Young-diagram inequalities for the SU(4) double comb

For each n ∈ ℤ, the sites aₙ, bₙ and cₙ have four states (colours), P swaps two sites, and

H = Σₙ [P(bₙ, bₙ₊₁) + P(aₙ, bₙ) + P(bₙ, cₙ)].

Bound the ground-state energy per cell, e, in exact rationals.

Bounds and percentage ranges are rounded outwards (lower ends down, upper ends up), but values after ≈ are rounded to the nearest. The gap and percentages come from the printed bounds.

Averaged over n, let x = ⟨P(bₙ, bₙ₊₁)⟩ and y = ⟨P(aₙ, bₙ) + P(bₙ, cₙ)⟩/2, so that e = x + 2y. A block here is two groups of sites, with one coupling inside each and one between them. The sum P(A) of all swaps in a group equals Σ(column − row) over the boxes of its Young diagram, which has at most four rows and is written by row lengths. The swaps across are P(A; B) = P(A ∪ B) − P(A) − P(B), and α⊗β → γ gives the diagrams of A, B and A ∪ B. A block's lowest level, averaged over its images under the lattice's symmetries, is a linear inequality on the means, and a linear program combines these.

Single bonds give x ≥ −1 and y ≥ −1, so e ≥ −1 − 2 = −3. Such blocks of three or four gain nothing in x and y alone.

Blocks of five sites:
- P(b₁, a₂, c₂, b₃; b₂) is least for [211]⊗[1] → [2111], at −5 + 2 = −3, so x + y ≥ −3/2 (the last optimum had −2).
Then e = (x + y) + y ≥ −3/2 − 1 = −5/2 = −2.5. An optimal point is x = −1/2, y = −1. Such blocks of six gain nothing in x and y alone.

Bring in the uncoupled p = ⟨P(aₙ, cₙ)⟩ and q = ⟨P(aₙ, bₙ₊₁) + P(bₙ, aₙ₊₁) + P(bₙ, cₙ₊₁) + P(cₙ, bₙ₊₁)⟩/4, which must cancel in the end:
- 3P(a₁, c₁, b₂; b₁) − P(a₁, c₁, b₂) is least for [111]⊗[1] → [1111], at 3(−6 + 3) − (−3) = −6, tied with [21]⊗[1] → [211] and [3]⊗[1] → [31], so 3x + 6y − p − 2q ≥ −6.
- P(b₁, c₁, a₂, c₂, b₃; b₂) is least for [221]⊗[1] → [2211], at −5 + 2 = −3, tied with [311]⊗[1] → [3111], so 2x + 2y + q ≥ −3.
- P(a₁, c₁, a₂, c₂; b₁, b₂) is least for [211]⊗[2] → [2211], at −5 + 2 − 1 = −4, tied with [22]⊗[11] → [2211], [22]⊗[2] → [222] and [31]⊗[11] → [3111], so y + q ≥ −1.
- P(a₁, c₁) is ±1, so p ≥ −1.
Then e = (3/13)(3x + 6y − p − 2q) + (2/13)(2x + 2y + q) + (4/13)(y + q) + (3/13)p ≥ −18/13 − 6/13 − 4/13 − 3/13 = −31/13 ≈ −2.3846. An optimal point is x = −7/13, y = −12/13, p = −1, q = −1/13.

All two-group blocks of up to six among seven consecutive sites (ordered a₁, b₁, c₁, a₂, …), with 10 unknowns, stay at −31/13. The uncoupled p and q were picked with hindsight, by trying subsets of the means in this program's certificate.

From above, take products of antisymmetrized blocks. A swap is −1 inside one, and between blocks its mean is the chance of equal colours. Periods of 1, 2, 3 and 4 cells were searched.
- Single sites, repeated every two cells: give colour 1 to a₁, c₁, a₂, c₂, colour 2 to b₁ and colour 3 to b₂. Then x = 0 and y = 0, so e ≤ 0.
- Pairs, repeated every two cells: antisymmetrize b₁c₁ in colours {1, 2} and b₂c₂ in colours {3, 4}; give colour 1 to a₂ and colour 3 to a₁. Then x = 0 and y = (2×0 − 2×1)/4 = −1/2, so e ≤ −1.
- Up to four sites, repeated every two cells: antisymmetrize a₁b₁c₁ in colours {1, 2, 3} and a₂b₂c₂ in colours {1, 2, 4}. Then x = 2/9 and y = −1, so e ≤ −16/9 ≈ −1.7778.

Numerically, weighted clusters of 8 sites certify e ≥ −2.212 (0.5 s for the best cluster tried), and a matrix-product state of bond dimension 32 certifies e ≤ −2.039 (7 s). The gap between the rational bounds −31/13 and −16/9 is 0.607, about 22% of the best upper bound's depth below the infinite-temperature energy of 0.75. By the numerical bounds, the rational lower bound's own error is 28 to 57% of that gap.

The matrix-product state has x = −0.2245, y = −0.9075, p = −0.9995 and q = 0.1556 (uncertified). Its excess over −31/13, which includes its own error, is the sum of each inequality's slack times its multiplier:

inequality | slack | multiplier | product
3x + 6y − p − 2q ≥ −6 | 0.5698 | 3/13 | 0.1315
2x + 2y + q ≥ −3 | 0.8916 | 2/13 | 0.1372
y + q ≥ −1 | 0.2481 | 4/13 | 0.0763
p ≥ −1 | 0.0005 | 3/13 | 0.0001

These products, from the rounded means, add up to 0.3451.

With coupling J on the y bonds, e = x + 2Jy. Leaving out the uncoupled pairs, the inequalities above give:

J | optimal x, y | e ≥
0 to 1/2 | −1, −1/2 | −1 − J
1/2 to 4 | −1/2, −1 | −1/2 − 2J